Free energy of a spin-2 Heisenberg cluster on a ring of 4

Quantum spins a, b, c, d of size 2 have H = ΣJ S·S′ = a·b + c·d − (a·d + b·c). With ħ and Boltzmann's constant 1, bound F = −T ln Z at T = 4.

Bounds are rounded outwards (lower ones down, upper ones up), and the gaps between them come from the printed numbers.

There are 5⁴ = 625 states. With X = S(S + 1) = 6, the means mₙ of Hⁿ over them are m₁ = 0, m₂ = ΣJ²XX′/3 = (2×6² + 2×6²)/3 = 48 and, with no triangles, m₃ = −ΣJ³XX′/6 = −(2×6² − 2×6²)/6 = 0. Exact integer traces give the next ones as 35424/5, 0, 7466112/5, 0.

Adding angular momenta, a·b ≥ −6, −a·d ≥ −4, −b·c ≥ −4 and c·d ≥ −6, so H ≥ −20. Likewise a·b ≤ 4, −a·d ≤ 6, −b·c ≤ 6 and c·d ≤ 4, so H ≤ 20.

Z/625 is the mean over the spectrum of φ(x) = exp(−(1/4)x), whose derivatives alternate in sign. A Gauss, Radau or Lobatto rule replaces the spectrum by a few weighted nodes with the same first K moments. It fixes none, one or both of those two ends as nodes, and the others are the roots of an orthogonal polynomial. By Hermite's remainder it overestimates Z if it has a node at −20, and otherwise underestimates it.
K = 2: Radau gives (3/28) φ(−20) + (25/28) φ(12/5) ≈ 15.9014 + 0.4900, so F ≥ −36.939.
   Radau gives (25/28) φ(−12/5) + (3/28) φ(20) ≈ 1.6269 + 0.0007, so F ≤ −27.699.
K = 3: Lobatto gives (3/50) φ(−20) + (22/25) φ(0) + (3/50) φ(20) ≈ 8.905 + 0.880 + 0.0004, so F ≥ −34.875.
   Gauss, from the roots of x² − 48, gives 0.5000 φ(−4√3) + 0.5000 φ(4√3) ≈ 2.826 + 0.088, so F ≤ −30.029.
K = 4: Radau, from the roots of 220x² − 1245x − 7572, gives 0.02837 φ(−20) + 0.6533 φ(−3.684) + 0.3183 φ(9.343) ≈ 4.210 + 1.641 + 0.031, so F ≥ −32.839.
   Radau, from the roots of 220x² + 1245x − 7572, gives 0.31832 φ(−9.3430) + 0.6533 φ(3.684) + 0.02837 φ(20) ≈ 3.2905 + 0.2601 + 0.0002, so F ≤ −30.819.
K = 5: Lobatto, from the roots of 55x² − 1893, gives 0.018576 φ(−20) + 0.4814 φ(−√104115/55) + 0.4814 φ(√104115/55) + 0.01858 φ(20) ≈ 2.757 + 2.087 + 0.111 + 0.0001, so F ≥ −32.153.
   Gauss, from the roots of 5x³ − 738x, gives 0.1626 φ(−3√410/5) + (83/123) φ(0) + 0.1626 φ(3√410/5) ≈ 3.390 + 0.675 + 0.008, so F ≤ −31.368.
K = 6: Radau, from the roots of x³ − 6.5271x² − 110.66x + 224.65, gives 0.010847 φ(−20) + 0.2730 φ(−8.848) + 0.60555 φ(1.881) + 0.11063 φ(13.49) ≈ 1.610 + 2.494 + 0.378 + 0.004, so F ≥ −31.755.
   Radau, from the roots of x³ + 6.527119x² − 110.6624x − 224.6516, gives 0.110635 φ(−13.4942) + 0.6056 φ(−1.881) + 0.27296 φ(8.848) + 0.010847 φ(20) ≈ 3.229 + 0.969 + 0.030 + 7×10⁻⁵, so F ≤ −31.517.

Twenty traces took 0.07 s. Gaps are relative to −T ln 625 − F, which is 5.86 at the last row's midpoint, and K = 11 is skipped.
K | F ≥ | F ≤ | gap
6 | −31.755 | −31.517 | 4.1%
7 | −31.661 | −31.590 | 1.2%
8 | −31.624 | −31.606 | 0.31%
9 | −31.6165 | −31.6123 | 0.072%
10 | −31.61406 | −31.61326 | 0.014%
12 | −31.613610 | −31.613584 | 0.00044%
13 | −31.6135984 | −31.6135938 | 7.8×10⁻⁵%
For the lower bound at K = 6, the floor −18.45 from a certified diagonalization gives −31.708.

The susceptibility has χT = tr M²e^(−H/T)/Z, with M = ΣSᶻ. The same rules bound that trace, on the spectrum weighted by M², and it is divided by the opposite bound on Z. The mean of M² over all states is ΣX/3 = 8, that of M²H is (2/9)ΣJXX′ = 0, and higher powers of H give 240, 0, 127536/5, 0. With K = 12:
T | F ≥ | F ≤ | χT ≥ | χT ≤
16 | −104.506 | −104.505 | 7.725 | 7.726
8 | −54.506 | −54.505 | 6.978 | 6.979
4 | −31.614 | −31.613 | 4.946 | 4.947
2 | −22.821 | −22.811 | 2.47 | 2.50
1 | −20.09 | −19.78 | 0.82 | 1.81